An angle-dependent inverse-square term in three dimensions

(a) In polar coordinates in three dimensions, let K = −∇² + r² + V(θ)/r² with V = 2 − cos θ + (1/4) cos²θ − cos³θ (ħ²/2m = 1). Decide whether K is bounded below, and if so enclose its lowest energy E₀.
(b) As in (a), with V = 2 − 2 cos θ + (1/4) cos²θ − cos³θ.

Bounds are rounded outwards (lower ones down, upper ones up). Gaps and percentages come from the rounded numbers as printed.

(a) Let Λ be the lowest level of the angular operator H = L² + V. The radial problem has Λ/r², so by Hardy's inequality K is bounded below if Λ > −1/4, and not if Λ < −1/4. The ground state of H has no node, so work among functions of θ alone. The angular Laplacian is Δψ = ψ″ + ψ′ cot θ, with weight sin θ. With c = cos θ ∈ [−1, 1], V = −c³ + c²/4 − c + 2.

For real W(θ), integrating ‖ψ′ + Wψ‖² by parts gives H = A†A + U, with A = d/dθ + W and U = V + div W − W², where div W = W′ + W cot θ. As A†A ≥ 0, Λ ≥ inf U, and a number lies under U if the difference can be written with no negative term. With W = (bc² + a) sin θ, U = b²c⁶ + (2ab − b²)c⁴ + (4b − 1)c³ + (a² − 2ab + 1/4)c² + (2a − 2b − 1)c + 2 − a², and inf U is largest near a = 0.569 and b = 0.137. For W = (3c²/20 + 17/30) sin θ,
  div W = 3c³/5 + 5c/6 and W² = −9c⁶/400 − 59c⁴/400 − 34c²/225 + 289/900
  U = 9c⁶/400 + 59c⁴/400 − 2c³/5 + 361c²/900 − c/6 + 1511/900
  U − 89/54 = (c − 1/3)²[(9/400)c²(c + 1/3)² + (61/400)(c − 179/183)² + 1717/43920] + (11/1080)(1 − c) ≥ 0
so Λ ≥ 89/54 > 1.6481.

Take ψ = 1 + 3c/4 + c²/8, so that ψ′ = (−c/4 − 3/4) sin θ. Averaging over the normalized measure, ⟨cⁿ⁺²⟩/⟨cⁿ⟩ = (n + 1)/(n + 3) and odd moments vanish, so ⟨c²⟩ = 1/3, ⟨c⁴⟩ = 1/5 and ⟨c⁶⟩ = 1/7. Then
  norm = ⟨c⁴/64 + 3c³/16 + 13c²/16 + 3c/2 + 1⟩ = 1/320 + 13/48 + 1 = 1223/960
  kinetic = ⟨−c⁴/16 − 3c³/8 − c²/2 + 3c/8 + 9/16⟩ = −1/80 − 1/6 + 9/16 = 23/60
  potential = ⟨−c⁷/64 − 47c⁶/256 − 25c⁵/32 − 93c⁴/64 − 17c³/16 + 3c²/8 + 2c + 2⟩ = −47/1792 − 93/320 + 1/8 + 2 = 16201/8960
and Λ ≤ (23/60 + 16201/8960)/(1223/960) = 58907/34244 < 1.7203.

So K is bounded below. Its Friedrichs extension has E₀ = 2(1 + √(Λ + 1/4)), which increases with Λ: E₀ ≥ 2(1 + √(205/108)) = 2 + √615/9 > 4.7554 and E₀ ≤ 2(1 + √(16867/8561)) < 4.8073.

So 4.7554 ≤ E₀ ≤ 4.8073, a gap of 1.1% of E₀ itself. Numerically (uncertified) E₀ ≈ 4.80451. On the same scale the lower bound misses it by 1.0%, and the upper by 0.058%.

(b) With c = cos θ ∈ [−1, 1], V = −c³ + c²/4 − 2c + 2.

With W = (kc² + bc + a) sin θ, U = k²c⁶ + 2bkc⁵ + (2ak + b² − k²)c⁴ + (2ab − 2bk + 4k − 1)c³ + (a² − 2ak − b² + 3b + 1/4)c² + (−2ab + 2a − 2k − 2)c − a² − b + 2, and inf U is largest near a = 1.00, b = −0.224 and k = 0.210. For W = (c²/5 − 17c/80 + 1) sin θ,
  div W = 4c³/5 − 51c²/80 + 8c/5 + 17/80 and W² = −c⁶/25 + 17c⁵/200 − 2593c⁴/6400 + 17c³/50 − 3551c²/6400 − 17c/40 + 1
  U = c⁶/25 − 17c⁵/200 + 2593c⁴/6400 − 27c³/50 + 1071c²/6400 + c/40 + 97/80
  U − 121/100 = (1/25)c⁴(c − 17/16)² + (9/25)(c² − 3c/4 − 1/20)² + (1/1600)(c − 8/5)² + 7c²/32000 ≥ 0
so Λ ≥ 121/100 = 1.21.

Take ψ = 1 + 7c/6 + c²/2, so that ψ′ = (−c − 7/6) sin θ. Averaging over the normalized measure, ⟨cⁿ⁺²⟩/⟨cⁿ⟩ = (n + 1)/(n + 3) and odd moments vanish, so ⟨c²⟩ = 1/3, ⟨c⁴⟩ = 1/5 and ⟨c⁶⟩ = 1/7. Then
  norm = ⟨c⁴/4 + 7c³/6 + 85c²/36 + 7c/3 + 1⟩ = 1/20 + 85/108 + 1 = 248/135
  kinetic = ⟨−c⁴ − 7c³/3 − 13c²/36 + 7c/3 + 49/36⟩ = −1/5 − 13/108 + 49/36 = 281/270
  potential = ⟨−c⁷/4 − 53c⁶/48 − 185c⁵/72 − 515c⁴/144 − 101c³/36 + 11c²/36 + 8c/3 + 2⟩ = −53/336 − 103/144 + 11/108 + 2 = 929/756
and Λ ≤ (281/270 + 929/756)/(248/135) = 8579/6944 < 1.2355.

So K is bounded below. Its Friedrichs extension has E₀ = 2(1 + √(Λ + 1/4)), which increases with Λ: E₀ ≥ 2(1 + √(73/50)) = 2 + √146/5 > 4.4166 and E₀ ≤ 2(1 + √(10315/6944)) = 2 + √4476710/868 < 4.4376.

So 4.4166 ≤ E₀ ≤ 4.4376, a gap of 0.47% of E₀ itself. Numerically (uncertified) E₀ ≈ 4.43272. On the same scale the lower bound misses it by 0.36%, and the upper by 0.11%.